An exciton moving across a magnetic field

An electron and a hole with mass ratio m_h/m_e = 7 have pseudomomentum K = 0.25 across a field B = 0.5, which puts their guiding centres K/B = 0.5 apart. In units with reduced mass and Coulomb coupling 1, their relative motion has H = ½(p + A)² + (7/512)(x − 0.5)² + (7/512)y² − 1/r, with A = (−0.1875y, 0.1875x, 0). Enclose E, the lowest level with even parity under z → −z, in the 3D continuum.

Bounds, including intermediate ones, are rounded outwards (lower ones down, upper ones up). Gaps and percentages come from the printed numbers.

Expanded, H = H₀ − 1/r with H₀ = ½p² + 0.03125ρ² − (7/512)x + 0.1875L_z + 7/2048, where ρ² = x² + y². Its normal modes have Ω⁴ − (25/128)Ω² + 7.477e-4 = 0, or Ω = 0.0625 and 0.4375, and motion along z is free. So its spectrum in the sector starts at E₀ = 0.25.

By the diamagnetic inequality, 0.485(p + A)² − 1/r ≥ −0.5/0.97. The rest of H is at least 0.0291, so E ≥ −0.4864. Giving 0.205p² to the attraction puts its level n = 1 at −0.5/0.41. Then H₀ − 0.205p² has Ω⁴ − 0.14406Ω² + 2.9541e-6 = 0, or Ω = 0.004529 and 0.3795; and a classical minimum of −0.02866, so it's at least 0.1633. Together, E ≥ −1.0563. From above, the trial function e^(−λr) with nℓ, m = 1s, 0 has ⟨H⟩ ≈ 0.5λ² − λ + 0.003418 + 0.0625/λ², and λ = 1.1 gives E ≤ −0.4399.

To prove E ≥ ε, show that H − ε has no negative eigenvalue. For a share t of the kinetic energy, write H − ε = [t(p² + λ²)/2 − 1/r] + W. The bracket is diagonal in the Sturmians, which are Coulomb functions with the common exponent λ and ⟨1/r⟩ = 1. Its entries are tλn − 1, with n = radial nodes + ℓ + 1, so only the first few are negative. If W ≥ 0, then W ≥ WP(PWP)⁻¹PW for any projector P (Aronszajn), and with P on a few Sturmians that leaves a finite matrix. For one function φ, with w = ⟨s, Wφ⟩ on each Sturmian s, the determinant changes sign, so that one negative eigenvalue is lifted, if ⟨φ, Wφ⟩ + Σw²/(tλn − 1) < 0. Sturmians left out of a table have w = 0.

Take t = 0.434, λ = 1.2 and ε = −0.507. Then H₀ − 0.217p² has Ω⁴ − 0.1410625Ω² + 4.785156e-8 = 0, or Ω = 5.82429e-4 and 0.375582; and a classical minimum of −0.238403, so it's at least −0.050321. That is at least ε + tλ²/2 = −0.19452, so W ≥ 0. For the single Sturmian φ with nℓ, m = 1s, 0, which L_z annihilates,
  Wφ = [0.6792/r − 0.20958203125 + 0.03125ρ² − (7/512)x]φ.
The table has each operator's element between s and φ at λ = 1. By scaling, w is their sum with the weights −0.20958203125/1.2 ≈ −0.174652, 0.03125/1.2³ ≈ 0.0180845 and −0.013671875/1.2² ≈ −0.00949436, plus 0.6792 for s = φ.
s (nℓ, m) | overlap | ρ² | x | w | tλn − 1 | w²/(tλn − 1)
1s, 0 | 1 | 2 | 0 | 0.54072 | −0.4792 | −0.61014
2s, 0 | −√2/2 | −3√2 | 0 | 0.046772 | 0.0416 | 0.052587
2p, 1 | 0 | 0 | −1 | 0.0094944 | 0.0416 | 0.00217
2p, −1 | 0 | 0 | 1 | −0.0094944 | 0.0416 | 0.00217
3s, 0 | 0 | 2√3 | 0 | 0.062647 | 0.5624 | 0.0069784
3p, 1 | 0 | 0 | 1/2 | −0.0047472 | 0.5624 | 4.01e-5
3p, −1 | 0 | 0 | −1/2 | 0.0047472 | 0.5624 | 4.01e-5
3d, 0 | 0 | −√6 | 0 | −0.044298 | 0.5624 | 0.00349
4s, 0 | 0 | −1 | 0 | −0.018085 | 1.0832 | 3.02e-4
4d, 0 | 0 | 1 | 0 | 0.018085 | 1.0832 | 3.02e-4
The last column and ⟨φ, Wφ⟩ = 0.54072 add up to −0.0013 < 0. That lifts the bracket's only negative entry, so E ≥ −0.507.

A mixture φ = Σ c·s does better, at t = 0.43, λ = 1.5 and ε = −0.45. Then H₀ − 0.215p² has Ω⁴ − 0.1415625Ω² + 2.197266e-7 = 0, or Ω = 0.00124586 and 0.376246; and a classical minimum of −0.110229, so it's at least 0.078516. That covers ε + tλ²/2 = 0.03375. With ⟨X⟩ for ⟨s, Xφ⟩ at λ = 1.5,
  w = ⟨s, Wφ⟩ = 0.855·n·c − 0.67158203125⟨1⟩ + 0.03125⟨ρ²⟩ − 0.013671875⟨x⟩, as L_z annihilates φ.
s (nℓ, m) | c | ⟨1⟩ | ⟨ρ²⟩ | ⟨x⟩ | w | tλn − 1 | w²/(tλn − 1)
1s, 0 | 5 | 3.805 | 4.220 | 0 | 1.852 | −0.355 | −9.662
2s, 0 | −1 | −3.6904 | −10.434 | 0 | 0.4423 | 0.29 | 0.6746
2p, 1 | 0 | 0 | 0 | −3.165 | 0.04327 | 0.29 | 0.0065
2p, −1 | 0 | 0 | 0 | 3.165 | −0.04327 | 0.29 | 0.0065
3s, 0 | 0 | 0.8165 | 10.94 | 0 | −0.2065 | 0.935 | 0.046
3p, 1 | 0 | 0 | 0 | 2.368 | −0.03238 | 0.935 | 0.0011
3p, −1 | 0 | 0 | 0 | −2.368 | 0.03238 | 0.935 | 0.0011
3d, 0 | 0 | 0 | −6.195 | 0 | −0.1936 | 0.935 | 0.040
4s, 0 | 0 | 0 | −5.253 | 0 | −0.1642 | 1.58 | 0.017
4p, 1 | 0 | 0 | 0 | −0.4969 | 0.006794 | 1.58 | 2.9e-5
4p, −1 | 0 | 0 | 0 | 0.4969 | −0.006794 | 1.58 | 2.9e-5
4d, 0 | 0 | 0 | 3.996 | 0 | 0.1249 | 1.58 | 0.0099
5s, 0 | 0 | 0 | 0.9370 | 0 | 0.02928 | 2.225 | 3.9e-4
5d, 0 | 0 | 0 | −0.7839 | 0 | −0.02450 | 2.225 | 2.7e-4
Here Σ cw = 8.818 and the last column sums to −8.859. Their total is negative, so E ≥ −0.45.

Now P takes all Sturmians with n ≤ N. The upper bound is Rayleigh–Ritz's in the same shells, with its own λ, and both are checked in interval arithmetic.
N | functions | λ | t | lower | upper | gap/binding | seconds, given λ
1 | 1 | 1.2 | 0.434 | −0.507 | −0.4399 | 0.097 | 0.02
2 | 4 | 1.4 | 0.43 | −0.4470 | −0.4423 | 0.0068 | 0.01
3 | 10 | 1.2 | 0.43 | −0.44457 | −0.44382 | 0.0011 | 0.01
5 | 35 | 1.2 | 0.43 | −0.444051 | −0.4440331 | 2.6e-5 | 0.02
7 | 84 | 1.5 | 0.43 | −0.44403763 | −0.44403661 | 1.5e-6 | 0.04
10 | 220 | 2 | 0.32 | −0.4440369338 | −0.4440369288 | 7.2e-9 | 0.2
The binding energy obeys 0.6940369288 ≤ E₀ − E ≤ 0.6940369338, and relative gaps use its lower end. The earlier lower bounds fall short of the best upper one by 6.1% (diamagnetic inequality), 88% (shared kinetic energy), 9.1% (one-function projection) and 0.86% (mixture).

Perturbation theory from −1/2 adds 0.06592 at first order, and −0.01400 (ℓ = 0), −4.206e-4 (ℓ = 1) and −5/1536 (ℓ = 2) at second order. Its total, −0.45176, is below the best lower bound by 1.1% of the binding energy.

Keeping only the lowest angular momenta, at N = 5 and the same λ, with t searched afresh:
max ℓ | its weight in ψ at N = 10 (uncertified) | lower | upper
0 | 0.9980 | −0.4527 | −0.4425
1 | 4.8e-4 | −0.4476 | −0.4428
2 | 0.0015 | −0.444085 | −0.444016
3 | 3.9e-6 | −0.444078 | −0.444020

The best Ritz function's moments (uncertified), with the first trial's in brackets, are ⟨1/r⟩ ≈ 1.08 (1.10), ⟨x²⟩ ≈ 0.749 (0.826), ⟨y²⟩ ≈ 0.746 (0.826), ⟨z²⟩ ≈ 0.875 (0.826), ⟨x⟩ ≈ 0.0358 (0) and ⟨L_z⟩ ≈ −2.74e-4 (0).

Other levels, bounded the same way:
sector | level | lower | upper | level − E ≥ | ≤
odd in z | 1 | 0.02706 | 0.02708 | 0.47109 | 0.47112

The sector's lowest level of H + gx is concave in g, and its slope is the mean ⟨x⟩. So the chords between lower bounds at ±g and E ≤ −0.4440369288 enclose that mean.
g | lower at g | lower at −g | mean ≥ | ≤
0.004 | −0.4439148062 | −0.4442010998 | 0.030 | 0.042
0.0004 | −0.4440228317 | −0.4440514563 | 0.0352 | 0.0364
0.00004 | −0.4440355047 | −0.4440383672 | 0.03560 | 0.03596
The exciton's velocity is dE/dK = 7/128·(0.5 − ⟨x⟩), so 0.025377 ≤ dE/dK ≤ 0.025397, against 7/256 without the field.